Ising trimerized chain, with J₁, J₂, J₃, J₄ and h

Each cell of an infinite trimerized chain has spins a, b and c, each ±1. A prime marks a spin of the previous cell. The energy is the sum over cells of w = J₁(ab + bc) + J₂ac′ + J₃(aa′ + bb′ + cc′) + J₄abc − h(a + b + c). Bound the least energy per cell, E₀, over all sequences, for (J₁, J₂, J₃, J₄, h) = (−3, 3, 3, −2, 6), (1, 3, 2, −2, 5) and (4, −9, 4, 2, 8).

A sequence is a walk v → v′ on 8 states, the last cell, and w(x) is the cost of appending x. For any function u, u(v′) − u(v) telescopes, so E₀ ≥ min [w + u(v′) − u(v)] over all steps. Any cycle's mean cost is an upper bound, and the best u reaches the minimum mean cycle.

For (−3, 3, 3, −2, 6), no step is cheaper than appending +++ to −−−, so E₀ ≥ −6 − 3 − 9 − 2 − 18 = −38. Howard's policy iteration chooses one step p from each state, at first the cheapest. It keeps the best cycle, reroutes the states that miss it, and solves u(v) = w − (cycle mean) + u(v′) along p. The next round takes the steps of least w + u(v′). The table gives each round's p, after rerouting, and its u.

v | w(+++) | w(++−) | w(+−+) | w(+−−) | w(−++) | w(−+−) | w(−−+) | w(−−−) | p₁ | u₁ | p₂ | u₂
+++ | −14 | 2 | 8 | 4 | −4 | 4 | −2 | 2 | +++ | 0 | −−− | 0
++− | −26 | 2 | −4 | 4 | −4 | 16 | −2 | 14 | +++ | −12 | +++ | −8
+−+ | −20 | −4 | 14 | 10 | −10 | −2 | 4 | 8 | +++ | −6 | +++ | −2
+−− | −32 | −4 | 2 | 10 | −10 | 10 | 4 | 20 | +++ | −18 | +++ | −14
−++ | −20 | −4 | 2 | −2 | 2 | 10 | 4 | 8 | +++ | −6 | +++ | −2
−+− | −32 | −4 | −10 | −2 | 2 | 22 | 4 | 20 | +++ | −18 | +++ | −14
−−+ | −26 | −10 | 8 | 4 | −4 | 4 | 10 | 14 | +++ | −12 | +++ | −8
−−− | −38 | −10 | −4 | 4 | −4 | 16 | 10 | 26 | +++ | −24 | +++ | −20

Gaps are relative to the full range of the energy per cell, from the minimum to the maximum mean cycle, 44.
Round 1: repeating (+++) gives E₀ ≤ −14. The worst step, +++ → −−−, gives E₀ ≥ 2 − 24 = −22, a gap of 18%.
Round 2: repeating (−−− +++) gives E₀ ≤ −18. Take u = u₂. Then no excess Δ = w + u(v′) − u(v) + 18 is negative:

v | u | Δ(+++) | Δ(++−) | Δ(+−+) | Δ(+−−) | Δ(−++) | Δ(−+−) | Δ(−−+) | Δ(−−−)
+++ | 0 | 4 | 12 | 24 | 8 | 12 | 8 | 8 | 0
++− | −8 | 0 | 20 | 20 | 16 | 20 | 28 | 16 | 20
+−+ | −2 | 0 | 8 | 32 | 16 | 8 | 4 | 16 | 8
+−− | −14 | 0 | 20 | 32 | 28 | 20 | 28 | 28 | 32
−++ | −2 | 0 | 8 | 20 | 4 | 20 | 16 | 16 | 8
−+− | −14 | 0 | 20 | 20 | 16 | 32 | 40 | 28 | 32
−−+ | −8 | 0 | 8 | 32 | 16 | 20 | 16 | 28 | 20
−−− | −20 | 0 | 20 | 32 | 28 | 32 | 40 | 40 | 44

Δ vanishes along −−− → +++ → −−−, which repeats (+++ −−−), so E₀ = 2J₁ − J₂ − 3J₃ = −18. No other cycle ties. A cheapest fault, …(+++ −−−) +++ +++ −−− (+++ −−−)…, pays 4 on +++ → +++. Now vary h ≥ 0 alone. As E₀ is concave, certificates at the crossings and limits (not shown) prove the whole table.

a ground state | E₀ | range
(+++ −−−) | −18 | 0 ≤ h ≤ 22/3
(+++) | 4 − 3h | h ≥ 22/3

For (1, 3, 2, −2, 5), no step is cheaper than appending +++ to −−−, so E₀ ≥ 2 − 3 − 6 − 2 − 15 = −24.

v | w(+++) | w(++−) | w(+−+) | w(+−−) | w(−++) | w(−+−) | w(−−+) | w(−−−) | p₁ | u₁ | p₂ | u₂ | p₃ | u₃
+++ | −6 | 2 | 0 | 4 | −4 | −4 | −2 | 10 | +++ | 0 | −+− | 0 | −+− | 0
++− | −16 | 0 | −10 | 2 | −2 | 6 | 0 | 20 | +++ | −10 | +++ | −4 | +++ | −4
+−+ | −10 | −2 | 4 | 8 | −8 | −8 | 2 | 14 | +++ | −4 | −+− | −4 | −+− | −4
+−− | −20 | −4 | −6 | 6 | −6 | 2 | 4 | 24 | +++ | −14 | +++ | −8 | +++ | −8
−++ | −10 | −2 | −4 | 0 | 0 | 0 | 2 | 14 | +++ | −4 | +−− | 4 | +++ | 2
−+− | −20 | −4 | −14 | −2 | 2 | 10 | 4 | 24 | +++ | −14 | +++ | −8 | +++ | −8
−−+ | −14 | −6 | 0 | 4 | −4 | −4 | 6 | 18 | +++ | −8 | −+− | 0 | +++ | −2
−−− | −24 | −8 | −10 | 2 | −2 | 6 | 8 | 28 | +++ | −18 | +++ | −12 | +++ | −12

Gaps are relative to the full range, 40.
Round 1: repeating (+++) gives E₀ ≤ −6. A worst step, +++ → −+−, gives E₀ ≥ −4 − 14 = −18, a gap of 30%.
Round 2: repeating (−+− +++) gives E₀ ≤ −12. A worst step, −++ → +++, gives E₀ ≥ −10 − 4 = −14, a gap of 5.0%.
Round 3: repeating (−+− +++) gives E₀ ≤ −12. Take u = u₃. Then no excess Δ = w + u(v′) − u(v) + 12 is negative:

v | u | Δ(+++) | Δ(++−) | Δ(+−+) | Δ(+−−) | Δ(−++) | Δ(−+−) | Δ(−−+) | Δ(−−−)
+++ | 0 | 6 | 10 | 8 | 8 | 10 | 0 | 8 | 10
++− | −4 | 0 | 12 | 2 | 10 | 16 | 14 | 14 | 24
+−+ | −4 | 6 | 10 | 16 | 16 | 10 | 0 | 16 | 18
+−− | −8 | 0 | 12 | 10 | 18 | 16 | 14 | 22 | 32
−++ | 2 | 0 | 4 | 2 | 2 | 12 | 2 | 10 | 12
−+− | −8 | 0 | 12 | 2 | 10 | 24 | 22 | 22 | 32
−−+ | −2 | 0 | 4 | 10 | 10 | 12 | 2 | 18 | 20
−−− | −12 | 0 | 12 | 10 | 18 | 24 | 22 | 30 | 40

Δ vanishes along −+− → +++ → −+−, which repeats (+++ −+−), so E₀ = J₄ − J₂ − J₃ − h = −12. No other cycle ties. A cheapest fault, …(+++ −+−) +−+ −+− (+++ −+−)…, pays 2 on −+− → +−+. Now vary h ≥ 0 alone.

a ground state | E₀ | range
(+−+ −+−) | −11 | 0 ≤ h ≤ 4
(+++ −+−) | −7 − h | 4 ≤ h ≤ 8
(+++) | 9 − 3h | h ≥ 8

For (4, −9, 4, 2, 8), no step is cheaper than appending −++ to +−−, so E₀ ≥ −9 − 12 − 2 − 8 = −31.

v | w(+++) | w(++−) | w(+−+) | w(+−−) | w(−++) | w(−+−) | w(−−+) | w(−−−) | p₁ | u₁
+++ | −11 | −15 | −23 | −3 | 3 | 7 | 15 | 27 | +−+ | 16/3
++− | −1 | 11 | −13 | 23 | −23 | −3 | −11 | 17 | −++ | 0
+−+ | −19 | −23 | −15 | 5 | −5 | −1 | 23 | 35 | ++− | 8/3
+−− | −9 | 3 | −5 | 31 | −31 | −11 | −3 | 25 | −++ | −8
−++ | −19 | −23 | −31 | −11 | 11 | 15 | 23 | 35 | +−+ | −8/3
−+− | −9 | 3 | −21 | 15 | −15 | 5 | −3 | 25 | +−+ | 22/3
−−+ | −27 | −31 | −23 | −3 | 3 | 7 | 31 | 43 | ++− | −16/3
−−− | −17 | −5 | −13 | 23 | −23 | −3 | 5 | 33 | −++ | 0

Round 1: repeating (−++ +−+ ++−) gives E₀ ≤ −77/3. Take u = u₁. Then no excess Δ = w + u(v′) − u(v) + 77/3 is negative:

v | u | Δ(+++) | Δ(++−) | Δ(+−+) | Δ(+−−) | Δ(−++) | Δ(−+−) | Δ(−−+) | Δ(−−−)
+++ | 16/3 | 44/3 | 16/3 | 0 | 28/3 | 62/3 | 104/3 | 30 | 142/3
++− | 0 | 30 | 110/3 | 46/3 | 122/3 | 0 | 30 | 28/3 | 128/3
+−+ | 8/3 | 28/3 | 0 | 32/3 | 20 | 46/3 | 88/3 | 122/3 | 58
+−− | −8 | 30 | 110/3 | 94/3 | 170/3 | 0 | 30 | 76/3 | 176/3
−++ | −8/3 | 44/3 | 16/3 | 0 | 28/3 | 110/3 | 152/3 | 46 | 190/3
−+− | 22/3 | 44/3 | 64/3 | 0 | 76/3 | 2/3 | 92/3 | 10 | 130/3
−−+ | −16/3 | 28/3 | 0 | 32/3 | 20 | 94/3 | 136/3 | 170/3 | 74
−−− | 0 | 14 | 62/3 | 46/3 | 122/3 | 0 | 30 | 76/3 | 176/3

Δ vanishes along +−+ → ++− → −++ → +−+, which repeats (++− −++ +−+), so E₀ = (3J₂ − 2J₁ − 3J₃ − 3J₄ − 3h)/3 = −77/3. No other cycle ties. A cheapest fault, …(++− −++ +−+) ++− −++ ++− −++ +−+ (++− −++ +−+)…, pays 16/3 on −++ → ++−. Now vary h ≥ 0 alone.

a ground state | E₀ | range
(++− −−+) | −21 | 0 ≤ h ≤ 10/3
(++− −++ +−+) | (−53 − 3h)/3 | 10/3 ≤ h ≤ 38/3
(+++ +−+) | −5 − 2h | 38/3 ≤ h ≤ 18
(+++) | 13 − 3h | h ≥ 18